Bottom of the lowest band, from local energies, in a hexagonal lattice with space group P3̄c1

A particle in the infinite continuum has H = −∇² + V, where

V = −0.6 C₁ + 0.8 C₂
C₁ = cos(x + 2z) + cos(y − 2z) + cos(x − y − 2z)
C₂ = [sin(2x − y) − sin(x − 2y) − sin(x + y)] sin z

The coordinates are the phases bᵢ·r of the cell's reciprocal basis, so ∇² = ∂x² + ∂x∂y + ∂y² + 0.5∂z², with energies in units of ħ²b₁²/2m. Reciprocal vectors G = (h, j, l) have integer entries, and |G|² = h² + hj + j² + 0.5l². Bound the least energy E₀, which is measured from V's mean.

Bounds and percentage ranges are rounded outwards (lower limits down, upper ones up). Percentages come from the printed numbers.

Term by term V ≥ −(0.6×3 + 0.8×3) = −4.2, and subdividing the cell proves V ≥ v = −2.19. To improve on E₀ ≥ −2.19, write H = (∇ + ∇S)†·(∇ + ∇S) + ε, with S real and periodic. Here ε = V + ∇²S − |∇S|² is the local energy of exp(−S). The first term is nonnegative and annihilates exp(−S), so min ε ≤ E₀ ≤ max ε (Barta).

Build S from C₁ and C₂. Each symmetrized wave C below has −∇²C = tC, so its coefficient in ∇Cᵢ·∇Cⱼ is that in CᵢCⱼ times (tᵢ + tⱼ − t)/2.

wave | t | size at most
C₁ | 3 | 3
C₂ | 3.5 | 3
C₃ = cos 2z | 2 | 1
C₄ = cos(2x − y) + cos(x − 2y) + cos(x + y) | 3 | 3
C₅ = [cos(2x − y) + cos(x − 2y) + cos(x + y)] cos 2z | 5 | 3
C₆ = cos(3x − 2y − z) − cos(3x − y + z) − cos(2x − 3y − z) + cos(2x + y + z) + cos(x − 3y + z) − cos(x + 2y − z) | 7.5 | 6
C₇ = cos 3x + cos 3y + cos(3x − 3y) | 9 | 3
C₈ = cos(x − 4z) + cos(y + 4z) + cos(x − y + 4z) | 9 | 3
C₉ = cos(3x + 2z) + cos(3y − 2z) + cos(3x − 3y − 2z) | 11 | 3
C₁₀ = cos(3x − 2z) + cos(3y + 2z) + cos(3x − 3y + 2z) | 11 | 3
C₁₁ = cos(3x − 2y − 3z) − cos(3x − y + 3z) − cos(2x − 3y − 3z) + cos(2x + y + 3z) + cos(x − 3y + 3z) − cos(x + 2y − 3z) | 11.5 | 6
C₁₂ = cos(4x − 2y) + cos(2x − 4y) + cos(2x + 2y) | 12 | 3
C₁₃ = cos(2x + 4z) + cos(2y − 4z) + cos(2x − 2y − 4z) | 12 | 3
C₁₄ = [cos(4x − 2y) + cos(2x − 4y) + cos(2x + 2y)] cos 2z | 14 | 3

C₁² = 3/2 + C₄ + C₈ + (1/2) C₁₃, so |∇C₁|² = 9/2 + (3/2) C₄ − (3/2) C₈ − (3/2) C₁₃
C₁C₂ = −(1/4) C₆ + (1/4) C₁₁, so ∇C₁·∇C₂ = (1/8) C₆ − (5/8) C₁₁
C₂² = 3/4 − (3/4) C₃ − (1/2) C₄ + (1/2) C₅ + (1/2) C₇ − (1/4) C₉ − (1/4) C₁₀ − (1/4) C₁₂ + (1/4) C₁₄, so |∇C₂|² = 21/8 − (15/8) C₃ − C₄ + (1/2) C₅ − (1/2) C₇ + (1/2) C₉ + (1/2) C₁₀ + (5/8) C₁₂ − (7/8) C₁₄

For S = s₁C₁ + s₂C₂, ε has mean −4.5 s₁² − 2.625 s₂², and its terms include C₁ times −0.6 − 3 s₁ and C₂ times 0.8 − 3.5 s₂.

The coefficients −0.2 and 8/35 would make ∇²S cancel V. Tuned for a term-by-term estimate, S = −0.19 C₁ + 0.23 C₂ gives
ε = −0.3013125 − 0.03 C₁ − 0.005 C₂ + 0.0991875 C₃ − 0.00125 C₄ − 0.02645 C₅ + 0.010925 C₆ + 0.02645 C₇ + 0.05415 C₈ − 0.02645 C₉ − 0.02645 C₁₀ − 0.054625 C₁₁ − 0.0330625 C₁₂ + 0.05415 C₁₃ + 0.0462875 C₁₄.
The waves add up to at most 1.4816 in size, so E₀ ≥ −1.783.

Tuned for the true minimum, S = −0.14 C₁ + 0.18 C₂ gives
ε = −0.17325 − 0.18 C₁ + 0.17 C₂ + 0.06075 C₃ + 0.003 C₄ − 0.0162 C₅ + 0.0063 C₆ + 0.0162 C₇ + 0.0294 C₈ − 0.0162 C₉ − 0.0162 C₁₀ − 0.0315 C₁₁ − 0.02025 C₁₂ + 0.0294 C₁₃ + 0.02835 C₁₄.
At (0, π, π/2), ε ≈ −0.569, and subdivision proves −0.604 ≤ ε ≤ 0.55 everywhere.

Since min ε is concave in S, it can be maximized numerically, and then proved by subdivision. The listed waves join S in order of their terms' sizes in the last ε above. The shortfall is measured from the upper end of −0.3028 ≤ E₀ ≤ −0.3027, which Ritz's method and a Schur complement give in 538 fully symmetric functions (the ground state is positive, so it has that symmetry).

waves in S | rounded coefficients of C₁, C₂ | E₀ ≥ | relative shortfall | time
C₁ and C₂ | −0.14, 0.18 | −0.599 | 98% | 0.3 s
+ C₈, C₁₁ | −0.15, 0.18 | −0.591 | 95% | 0.6 s
+ C₃, C₁₃, C₁₄ | −0.18, 0.20 | −0.495 | 64% | 2.1 s
+ C₄, C₅, C₆, C₇, C₉, C₁₀, C₁₂ | −0.18, 0.22 | −0.364 | 20% | 0.6 s
+ 14 more from the previous row's ε | −0.19, 0.22 | −0.329 | 8.7% | 1.0 s

The dual of the first row minimizes the energy over densities subject only to the uncertainty relation ⟨−∇²⟩ ≥ (9/4) ⟨C₁⟩²/⟨9/2 + (3/2) C₄ − (3/2) C₈ − (3/2) C₁₃⟩ and those for other mixtures of C₁ and C₂. These means are uncertified:

mean of | relaxed density | ground state
C₁ | 0.41 | 0.53
C₂ | −0.91 | −0.33
−∇² | 0.38 | 0.28

Second-order perturbation theory gives −0.6²×(3/2)/3 − 0.8²×(3/4)/3.5 ≈ −0.3171, which is provably too low, by 4.7% to 4.8% of |E₀|.